# Decoupling the two spins with squares of Cholesky vectors: one C=O bond and two lone pairs of glycolic acid

Glycolic acid (C₂H₄O₃, SMILES OCC(=O)O, with its heavy atoms numbered from the left). Its heavy atoms lie in the xy plane. Bond lengths in Å: C3–O4 1.20. We keep 8 electrons in 6 localized RHF/6-31G orbitals, and freeze the other 32. Filled in the mean field: 1 = sp(O4), 2 = σ(C3–O4), 3 = p(O4), 4 = πz(C3–O4). Empty: 5 = σ*(C3–O4), 6 = πz*(C3–O4). The exchange integrals (pq|pq) listed below are rounded up, to keep the repulsion positive.

H = Σ h_pq E_pq + ½ Σ (pq|rs) (E_pq E_rs − δ_qr E_ps), where E_pq = a†_p↑ a_q↑ + a†_p↓ a_q↓. It is defined by these rounded integrals, in millihartree, with h_pq = h_qp and (pq|rs) = (qp|rs) = (rs|pq). Any others are zero.
h11 = −5308, h22 = −5777, h33 = −4980, h44 = −4673, h55 = −3902, h66 = −3506, h12 = −344, h13 = 2, h15 = 62, h25 = 828, h35 = 7, h46 = 842
(11|11) = 875, (11|22) = 570, (11|33) = 703, (11|44) = 611, (11|55) = 551, (11|66) = 449, (22|22) = 903, (22|33) = 657, (22|44) = 638, (22|55) = 769, (22|66) = 563, (33|33) = 730, (33|44) = 592, (33|55) = 594, (33|66) = 457, (44|44) = 603, (44|55) = 584, (44|66) = 501, (55|55) = 714, (55|66) = 556, (66|66) = 547
(12|12) = 17, (13|13) = 105, (14|14) = 77, (15|15) = 40, (16|16) = 43, (23|23) = 70, (24|24) = 75, (25|25) = 178, (26|26) = 27, (34|34) = 29, (35|35) = 31, (36|36) = 12, (45|45) = 32, (46|46) = 143, (56|56) = 42
(11|12) = 15, (11|13) = −1, (11|15) = 60, (11|23) = 2, (11|25) = −150, (11|35) = −3, (11|46) = −195, (22|12) = 3, (22|13) = 1, (22|15) = −68, (22|25) = −90, (22|46) = −61, (33|12) = 36, (33|13) = −2, (33|15) = −8, (33|25) = −152, (33|35) = −1, (33|46) = −148, (44|12) = 22, (44|15) = −22, (44|25) = −92, (44|35) = −1, (44|46) = −107, (55|12) = −4, (55|15) = −52, (55|25) = −56, (55|46) = −36, (66|12) = −6, (66|15) = −42, (66|25) = 17, (66|46) = 24
(12|13) = 1, (12|15) = −5, (12|23) = 1, (12|25) = −34, (12|46) = −29, (13|15) = −1, (13|23) = 52, (13|25) = 1, (13|35) = −23, (13|46) = 1, (14|16) = −54, (14|24) = 40, (14|26) = −19, (14|34) = −1, (14|45) = −17, (14|56) = 15, (15|25) = −21, (15|46) = −26, (16|24) = −36, (16|26) = 6, (16|34) = 1, (16|45) = 6, (16|56) = −20, (23|35) = −32, (24|26) = −3, (24|34) = −1, (24|36) = −1, (24|45) = −12, (24|56) = 47, (25|35) = 1, (25|46) = 121, (26|36) = −1, (26|45) = 27, (26|56) = 10, (34|36) = −15, (34|56) = −1, (35|46) = 1, (36|45) = −1, (36|56) = −1, (45|56) = 2

Proved bounds are rounded outwards, and the gaps between them come from the printed numbers. Means, estimates and other approximate numbers below are rounded one at a time, so a list of them can miss its exact total in the last digit, and one that shows as zero may just be small. The bounds and gains that are used to compare choices come from unrounded coefficients, so a proof with rounded ones can differ from them. Choices that are combined are tuned again together, so their gains do not simply add.

The aim is to bound the lowest energy E of 8 electrons from below. Every level has a state with four electrons of each spin. One spin then has 15 states, against 225 for both together. So the plan is to pay for the repulsion between opposite spins with squares, and to solve what is left for each spin exactly.

## A trial state

H is small enough to diagonalize numerically, so we use the ground state and its energy to choose a short trial state, allowing up to seven configurations and 26 determinants in all. For an upper bound, mix these configurations, where |222↑0↓⟩ means a†_1↑ a†_1↓ a†_2↑ a†_2↓ a†_3↑ a†_3↓ a†_4↑ a†_6↓ acting on the vacuum, and so on:
φ1 = |222200⟩
φ2 = |222002⟩
φ3 = |2↑2↑↓↓⟩ + |2↑2↓↑↓⟩ − 2|2↑2↓↓↑⟩ − 2|2↓2↑↑↓⟩ + |2↓2↑↓↑⟩ + |2↓2↓↑↑⟩
φ4 = |202220⟩
φ5 = |↑22↑↓↓⟩ − |↑22↓↓↑⟩ − |↓22↑↑↓⟩ + |↓22↓↑↑⟩
φ6 = |222↑0↓⟩ − |222↓0↑⟩
φ7 = |022202⟩
The determinant |222200⟩ has the energy −2·5308 − 2·5777 − 2·4980 − 2·4673 + 875 + 903 + 730 + 603 + 4·570 + 4·703 + 4·611 + 4·657 + 4·638 + 4·592 − 2·17 − 2·105 − 2·77 − 2·70 − 2·75 − 2·29 = −24027. By the Slater–Condon rules, the lower triangle of ⟨φi|H + 24027|φj⟩ is
φ1: 0
φ2: 143, 988
φ3: −726, −444, 26568
φ4: 178, 0, −444, 3135
φ5: 116, 134, 1752, 0, 7524
φ6: −2, 260, −648, 0, 74, 1126
φ7: 43, 77, 0, 0, 42, 108, 1858
Take ψ = 200 φ1 − 27 φ2 + 5 φ3 − 10 φ4 − 4 φ5 + 9 φ6 − 4 φ7. Then ⟨ψ|H + 24027|ψ⟩ = −2087394 and ⟨ψ|ψ⟩ = 41371, so E ≤ −24027 − 2087394/41371 ≤ −24077.4.

## The repulsion between the spins

For one spin, let δn1 be the occupation of orbital 1 less its value in φ1, let T12 = a†_1 a_2 + a†_2 a_1, and so on, and let X_pq be δn_p for p = q and T_pq for p < q. Then
H = −10653 + H↑ + H↓ + C, with C = Σ (pq|rs) X_pq↑ X_rs↓.
Here H↑ has all the terms that act only on up electrons, along with the mean field of the down electrons in φ1, and likewise H↓. Eliminate δn6, since the δn add up to zero, and factorize C by Cholesky's method, each time taking the largest remaining diagonal element among the T that excite φ1. Stop at a limit of seven vectors. With the vectors rounded, and their weights lowered to keep the rest positive,
C = 177 L1↑ L1↓ + 60 L2↑ L2↓ + 42 L3↑ L3↓ + 35 L4↑ L4↓ + 30 L5↑ L5↓ + 30 L6↑ L6↓ + 11 L7↑ L7↓ + C′
L1 = T25 − 0.94 δn1 − 0.6 δn2 − 0.95 δn3 − 0.61 δn4 − 0.41 δn5 − 0.19 T12 + 0.01 T13 − 0.12 T15 + 0.01 T35 + 0.68 T46
L2 = T46 − 1.73 δn1 − 0.21 δn2 − 0.94 δn3 − 0.94 δn4 − 0.17 δn5 − 0.1 T12 − 0.19 T15 + 0.01 T25
L3 = T16 − 1.26 T14 − 0.84 T24 + 0.14 T26 + 0.02 T34 + 0.14 T45 − 0.47 T56
L4 = T15 + 1.77 δn1 − 1.17 δn2 + 0.09 δn3 − 0.1 δn4 − 0.59 δn5 − 0.29 T12 − 0.02 T13 + 0.01 T25 + 0.01 T35
L5 = T45 − 0.31 T14 − 0.23 T24 + 0.84 T26 − 0.03 T36 + 0.15 T56
L6 = T35 − 0.06 δn1 + 0.05 δn2 + 0.02 δn3 + 0.03 δn5 + 0.01 T12 − 0.74 T13 − 1.03 T23 − 0.02 T25 − 0.01 T46
L7 = T36 − 0.02 T14 − 0.1 T24 − 0.02 T26 − 1.25 T34 − 0.01 T45 − 0.07 T56
Exact elimination shows that the matrix of C′ is positive too, so C′ is a sum of more such terms.

## The plain squares

The square (L↑ + L↓)² shows that L↑ L↓ ≥ −½ L↑² − ½ L↓². Using this for every term cancels the repulsion within each spin too, and leaves each spin the one-electron operator
F = −6940 − 368.5 δn1 − 876 δn2 − 104.5 δn3 − 264.5 δn4 + 575.5 δn5 + 27 δn6 − 239.5 T12 − 0.5 T13 + 29 T15 + 4 T23 − 47.5 T25 − 1.5 T35 − 103.5 T46
Its lowest eigenvalue, rounded down and checked in exact arithmetic, gives Onsager's bound, E ≥ −10653 − 2·6976.1 = −24605.2, which is about 527.8 below the upper bound. In φ1, each T_ia from a filled to an empty orbital has ⟨T_ia²⟩ = 1, so these squares have the mean Σ (ia|ia) = 40 + 43 + 178 + 27 + 31 + 12 + 32 + 143 = 506.

## Squares that nearly vanish

Let A be the anti-Hermitian partner of L, with a†_i a_a − a†_a a_i in place of each such T_ia, and no other terms. Then L + A annihilates φ1. For any w > 0 and any y,
w |L↑ + y A↑ + L↓/4w|² = ½ L↑ L↓ + w |L↑ + y A↑|² + L↓²/16w,
where |B|² = B†B, and the same square with the spins exchanged pays for the other half. The plain square has w = ¼ and y = 0. With y near 1, a larger w lowers φ1 less, but lowers the state that L excites more. Suppose that L has the weight K, and that the state excited by its first T lies Δ above φ1 in F. If nothing else mattered, the best values would be w = √(Δ² + K²)/4K and y = Δ/√(Δ² + K²), and would raise the bound by K + Δ − √(Δ² + K²).

That estimate takes each vector alone, and ignores all other states and terms. The last column is what each really adds to those above it, with every w and y tuned (computed, not proved).

| vector | K | Δ | estimated w | estimated gain | computed gain |
| --- | --- | --- | --- | --- | --- |
| L1 | 177 | 1451.5 | 2.1 | 166.2 | 170.7 |
| L2 | 60 | 291.5 | 1.2 | 53.9 | 34.9 |
| L3 | 42 | 395.5 | 2.4 | 39.8 | 72.8 |
| L4 | 35 | 944 | 6.7 | 34.4 | 30.0 |
| L5 | 30 | 840 | 7.0 | 29.5 | 48.5 |
| L6 | 30 | 680 | 5.7 | 29.3 | 28.9 |
| L7 | 11 | 131.5 | 3.0 | 10.5 | 13.5 |

Treat L1, L2, L3, L4, L5, L6 and L7, and keep the plain squares for the rest. Each spin is then left with the matrix F − Σ K (w |L + y A|² + L²/16w − ½ L²). Rounding can spoil the best w and y, so for a proof we tune them three times, with different safety margins, and keep the best rounded set.
Tuning gives (w, y) = (0.43, 0.88) for L1, (w, y) = (0.33, 0.9) for L2, (w, y) = (0.61, 1.54) for L3, (w, y) = (0.79, 1.02) for L4, (w, y) = (1.81, 1.16) for L5, (w, y) = (0.72, 1.03) for L6 and (w, y) = (0.46, 1.37) for L7. With one spin's occupations written in a row, the lowest diagonal elements of its matrix are then about
111100: −6768, 111010: −6356, 111001: −6744, 110101: −6775, 011101: −6690, 110011: −6527, 011011: −6454, 010111: −6362
Its lowest eigenvector has a weight of about 0.00 on the mean field, and its lowest eigenvalue is at least −6776.6. So E ≥ −10653 − 2·6776.6 = −24206.2.

The lower bound is at most 128.8 below the upper bound. Evaluating each nonnegative part in ψ shows where that slack lies.

| part | slack |
| --- | --- |
| the squares for L1 | 33.3 |
| the squares for L2 | 14.2 |
| the squares for L3 | 24.6 |
| the squares for L4 | 6.4 |
| the squares for L5 | 4.1 |
| the squares for L6 | 5.4 |
| the squares for L7 | 4.7 |
| the plain squares for the rest of C | 14.0 |
| each spin's matrix, above its lowest eigenvalue | 22.1 |

## Recentring

Each spin can now move away from the mean field without paying for the repulsion between the two spins' displacements. To make it pay, measure each X from a new centre x. Then
C = Σ (pq|rs) [(X↑ − x)_pq (X↓ − x)_rs + x_pq (X↑ + X↓ − x)_rs].
Treat the first term as before, with the same A, and give each spin its own linear term and half of the constant. The best centres are the means of the X in the lowest state, or mixture of states, that results.

In the present eigenvector, the largest means are about −0.78 for δn3, 0.99 for δn6 and −0.74 for T13. A numerical search leads to the centres −0.01 for δn1, −0.02 for δn3, −0.09 for δn4, 0.01 for δn5, 0.11 for δn6, 0.01 for T12 and −0.02 for T25.
Tuning gives (w, y) = (0.54, 0.84) for L1, (w, y) = (0.38, 0.79) for L2, (w, y) = (0.54, 1.01) for L3, (w, y) = (1, 0.99) for L4, (w, y) = (1.61, 1.09) for L5, (w, y) = (1.15, 0.99) for L6 and (w, y) = (0.5, 1) for L7. With one spin's occupations written in a row, the lowest diagonal elements of its matrix are then about
111100: −6753, 110110: −6335, 111001: −6729, 110101: −6751, 011101: −6595, 110011: −6520, 011011: −6380, 010111: −6358
Its lowest eigenvector has a weight of about 0.97 on the mean field, and its lowest eigenvalue is at least −6754.8. So E ≥ −10653 − 2·6754.8 = −24162.6.

The lower bound is at most 85.2 below the upper bound. Evaluating each nonnegative part in ψ shows where that slack lies.

| part | slack |
| --- | --- |
| the squares for L1 | 22.7 |
| the squares for L2 | 11.7 |
| the squares for L3 | 12.3 |
| the squares for L4 | 5.5 |
| the squares for L5 | 2.7 |
| the squares for L6 | 3.6 |
| the squares for L7 | 3.5 |
| the plain squares for the rest of C | 14.4 |
| each spin's matrix, above its lowest eigenvalue | 8.7 |
| rounding of the total and of the rows above | 0.1 |

## Result

So −24162.6 ≤ E ≤ −24077.4 is proved for this Hamiltonian. The window is 85.2 millihartree wide, against the 50.4 by which the upper bound lies below the mean-field determinant. Diagonalizing in floating point gives E ≈ −24081.7, which isn't part of the proof.

# The same method for 8 electrons in 6 orbitals of glycolic acid with its C3–O4 bond stretched to 2.00 Å

Glycolic acid (C₂H₄O₃, SMILES OCC(=O)O, with its heavy atoms numbered from the left), with its C3–O4 bond stretched from 1.20 to 2.00 Å. Its heavy atoms lie in the xy plane. Bond lengths in Å: C3–O5 1.33. We keep 8 electrons in 6 localized RHF/6-31G orbitals, and freeze the other 32. Filled in the mean field: 1 = s(O4), 2 = σ(C3–O4), 3 = p(O4), 4 = pz(O4). Empty: 5 = σ*(C3–O4), 6 = πz*(C3–O5). The exchange integrals (pq|pq) listed below are rounded up, to keep the repulsion positive.

H = Σ h_pq E_pq + ½ Σ (pq|rs) (E_pq E_rs − δ_qr E_ps), where E_pq = a†_p↑ a_q↑ + a†_p↓ a_q↓. It is defined by these rounded integrals, in millihartree, with h_pq = h_qp and (pq|rs) = (qp|rs) = (rs|pq). Any others are zero.
h11 = −5377, h22 = −3478, h33 = −4663, h44 = −4665, h55 = −4363, h66 = −2283, h12 = −195, h13 = 2, h15 = 119, h23 = 1, h25 = 754, h35 = 1, h46 = 285
(11|11) = 796, (11|22) = 392, (11|33) = 747, (11|44) = 748, (11|55) = 685, (11|66) = 248, (22|22) = 606, (22|33) = 384, (22|44) = 386, (22|55) = 473, (22|66) = 488, (33|33) = 760, (33|44) = 685, (33|55) = 634, (33|66) = 248, (44|44) = 761, (44|55) = 635, (44|66) = 254, (55|55) = 677, (55|66) = 332, (66|66) = 571
(12|12) = 27, (13|13) = 151, (14|14) = 151, (15|15) = 126, (16|16) = 4, (23|23) = 10, (24|24) = 11, (25|25) = 129, (26|26) = 59, (34|34) = 38, (35|35) = 33, (36|36) = 1, (45|45) = 33, (46|46) = 14, (56|56) = 15
(11|12) = 2, (11|15) = 16, (11|25) = −169, (11|46) = −68, (22|12) = 18, (22|15) = −61, (22|23) = −1, (22|25) = 87, (22|46) = 12, (33|12) = 13, (33|13) = −2, (33|15) = −10, (33|25) = −147, (33|46) = −59, (44|12) = 13, (44|13) = −1, (44|15) = −10, (44|25) = −146, (44|46) = −69, (55|12) = 16, (55|13) = −1, (55|15) = −29, (55|23) = −1, (55|25) = −109, (55|46) = −43, (66|12) = 1, (66|15) = −39, (66|23) = −1, (66|25) = 117, (66|46) = 32
(12|15) = −55, (12|25) = −8, (13|23) = 9, (13|35) = −9, (14|16) = −21, (14|24) = 10, (14|26) = 9, (14|34) = −1, (14|45) = −9, (14|56) = 3, (15|25) = −9, (15|35) = −1, (15|46) = −6, (16|24) = −1, (16|26) = −5, (16|56) = −2, (23|35) = −15, (24|26) = 11, (24|45) = −15, (24|56) = 7, (25|46) = 33, (26|45) = 2, (26|56) = 28, (34|36) = −5, (45|56) = −4

The aim is to bound the lowest energy E of 8 electrons from below. Every level has a state with four electrons of each spin. One spin then has 15 states, against 225 for both together.

## A trial state

H is small enough to diagonalize numerically, so we use the ground state and its energy to choose a short trial state, allowing up to seven configurations and 26 determinants in all. For an upper bound, mix these configurations, where |222↑0↓⟩ means a†_1↑ a†_1↓ a†_2↑ a†_2↓ a†_3↑ a†_3↓ a†_4↑ a†_6↓ acting on the vacuum, and so on:
φ1 = |222200⟩
φ2 = |202220⟩
φ3 = |022220⟩
φ4 = |2↑2↑↓↓⟩ + |2↑2↓↑↓⟩ − 2|2↑2↓↓↑⟩ − 2|2↓2↑↑↓⟩ + |2↓2↑↓↑⟩ + |2↓2↓↑↑⟩
φ5 = |222↑0↓⟩ − |222↓0↑⟩
φ6 = |2↑22↓0⟩ − |2↓22↑0⟩
φ7 = |202202⟩
The determinant |222200⟩ has the energy −2·5377 − 2·3478 − 2·4663 − 2·4665 + 796 + 606 + 760 + 761 + 4·392 + 4·747 + 4·748 + 4·384 + 4·386 + 4·685 − 2·27 − 2·151 − 2·151 − 2·10 − 2·11 − 2·38 = −20851. By the Slater–Condon rules, the lower triangle of ⟨φi|H + 20851|φj⟩ is
φ1: 0
φ2: 129, 1181
φ3: 126, 27, 1597
φ4: −198, −156, 0, 5310
φ5: 2, 0, 0, −1590, 710
φ6: 4, −388, 110, 324, 118, 1102
φ7: 59, 15, 0, 42, −22, 56, 765
Take ψ = 100 φ1 − 11 φ2 − 7 φ3 + 8 φ4 + 17 φ5 − 7 φ6 − 7 φ7. Then ⟨ψ|H + 20851|ψ⟩ = −506613 and ⟨ψ|ψ⟩ = 11663, so E ≤ −20851 − 506613/11663 ≤ −20894.4.

## The repulsion between the spins

For one spin, let δn1 be the occupation of orbital 1 less its value in φ1, let T12 = a†_1 a_2 + a†_2 a_1, and so on, and let X_pq be δn_p for p = q and T_pq for p < q. Then
H = −9607 + H↑ + H↓ + C, with C = Σ (pq|rs) X_pq↑ X_rs↓.
Eliminate δn6, since the δn add up to zero, and factorize C by Cholesky's method, each time taking the largest remaining diagonal element among the T that excite φ1. Stop at a limit of seven vectors. With the vectors rounded, and their weights lowered to keep the rest positive,
C = 127 L1↑ L1↓ + 124 L2↑ L2↓ + 58 L3↑ L3↓ + 32 L4↑ L4↓ + 32 L5↑ L5↓ + 5 L6↑ L6↓ + 3 L7↑ L7↓ + C′
L1 = T25 − 2.22 δn1 − 0.23 δn2 − 2.05 δn3 − 2.04 δn4 − 1.75 δn5 − 0.06 T12 − 0.07 T15 + 0.26 T46
L2 = T15 + 0.28 δn1 − 0.19 δn2 + 0.09 δn3 + 0.09 δn4 − 0.04 δn5 − 0.44 T12 − 0.01 T35 − 0.03 T46
L3 = T26 + 0.15 T14 − 0.08 T16 + 0.19 T24 + 0.03 T45 + 0.47 T56
L4 = T35 + 0.01 δn1 − 0.01 δn2 − 0.02 T12 − 0.27 T13 + 0.01 T15 − 0.45 T23
L5 = T45 − 0.28 T14 − 0.47 T24 + 0.01 T26 − 0.15 T56
L6 = T46 − 4.84 δn1 − 2.47 δn2 − 4.33 δn3 − 6.28 δn4 − 3.27 δn5 + 0.06 T12 + 0.01 T15 − 0.01 T35
L7 = T16 − 5.6 T14 − 0.03 T24 − 0.1 T26 + 0.04 T45 + 0.05 T56
Exact elimination shows that the matrix of C′ is positive too, so C′ is a sum of more such terms.

## The plain squares

The square (L↑ + L↓)² shows that L↑ L↓ ≥ −½ L↑² − ½ L↓². Using this for every term cancels the repulsion within each spin too, and leaves each spin the one-electron operator
F = −5821.5 − 638.5 δn1 − 363 δn2 − 7.5 δn3 − 9 δn4 − 15.5 δn5 − 139 δn6 − 115.5 T12 − 2 T13 + 9.5 T15 − 0.5 T23 + 43.5 T25 + T35 − 55 T46
Its lowest eigenvalue, rounded down and checked in exact arithmetic, gives Onsager's bound, E ≥ −9607 − 2·5980 = −21567, which is about 672.6 below the upper bound. In φ1, each T_ia from a filled to an empty orbital has ⟨T_ia²⟩ = 1, so these squares have the mean Σ (ia|ia) = 126 + 4 + 129 + 59 + 33 + 1 + 33 + 14 = 399.

## Squares that nearly vanish

The last column is what each really adds to those above it, with every w and y tuned (computed, not proved).

| vector | K | Δ | estimated w | estimated gain | computed gain |
| --- | --- | --- | --- | --- | --- |
| L1 | 127 | 347.5 | 0.7 | 104.5 | 8.4 |
| L2 | 124 | 623 | 1.3 | 111.8 | 0.0 |
| L3 | 58 | 224 | 1.0 | 50.6 | 0.2 |
| L4 | 32 | −8 | no room | no room | 21.5 |
| L5 | 32 | −6.5 | no room | no room | 21.4 |
| L6 | 5 | −130 | no room | no room | 0.8 |
| L7 | 3 | 499.5 | 41.6 | 3.0 | 27.6 |

Treat L4, L5 and L7, and keep the plain squares for the rest.
Tuning gives (w, y) = (0.25, −0.08) for L4, (w, y) = (0.25, −0.03) for L5 and (w, y) = (0.25, 13.01) for L7. With one spin's occupations written in a row, the lowest diagonal elements of its matrix are then about
111100: −5932, 111010: −5936, 110110: −5937, 111001: −5953, 110101: −5954, 110011: −5958, 101011: −5605, 100111: −5606
Its lowest eigenvector has a weight of about 0.00 on the mean field, and its lowest eigenvalue is at least −5959.1. So E ≥ −9607 − 2·5959.1 = −21525.2.

The lower bound is at most 630.8 below the upper bound.

| part | slack |
| --- | --- |
| the squares for L4 | 30.6 |
| the squares for L5 | 26.2 |
| the squares for L7 | 182.2 |
| the plain squares for the rest of C | 313.5 |
| each spin's matrix, above its lowest eigenvalue | 78.3 |

## Recentring

Each spin can now move away from the mean field without paying for the repulsion between the two spins' displacements. To make it pay, measure each X from a new centre x.

In the present eigenvector, the largest means are about −1.00 for δn4, 1.00 for δn6 and −0.99 for T35. With every vector treated, and the centres tuned to suit, going back to the plain square would lose about 92.4 for L1, 67.9 for L2, 21.8 for L3 and 6.9 for L6 (computed, not proved). So treat L1, L2 and L3 too. For that choice, a numerical search leads to the centres −0.01 for δn1, −0.11 for δn2, −0.23 for δn3, −0.2 for δn4, 0.37 for δn5, 0.18 for δn6, 0.07 for T12, 0.1 for T15, −0.36 for T25, −0.01 for T35 and 0.41 for T46.
Tuning gives (w, y) = (0.31, 0.93) for L1, (w, y) = (0.66, 0.85) for L2, (w, y) = (0.36, 0.71) for L3, (w, y) = (0.26, 0.28) for L4, (w, y) = (0.26, 0.23) for L5 and (w, y) = (0.35, 3.02) for L7. With one spin's occupations written in a row, the lowest diagonal elements of its matrix are then about
111100: −5744, 111010: −5748, 110110: −5748, 111001: −5744, 110101: −5738, 110011: −5750, 101011: −5636, 100111: −5630
Its lowest eigenvector has a weight of about 0.66 on the mean field, and its lowest eigenvalue is at least −5752.1. So E ≥ −9607 − 2·5752.1 = −21111.2.

The lower bound is at most 216.8 below the upper bound.

| part | slack |
| --- | --- |
| the squares for L1 | 32.6 |
| the squares for L2 | 13.6 |
| the squares for L3 | 13.9 |
| the squares for L4 | 20.9 |
| the squares for L5 | 19.9 |
| the squares for L7 | 9.6 |
| the plain squares for the rest of C | 84.6 |
| each spin's matrix, above its lowest eigenvalue | 21.6 |
| rounding of the total and of the rows above | 0.1 |

## Result

So −21111.2 ≤ E ≤ −20894.4 is proved for this Hamiltonian. The window is 216.8 millihartree wide, against the 43.4 by which the upper bound lies below the mean-field determinant. Diagonalizing in floating point gives E ≈ −20904.3, which isn't part of the proof.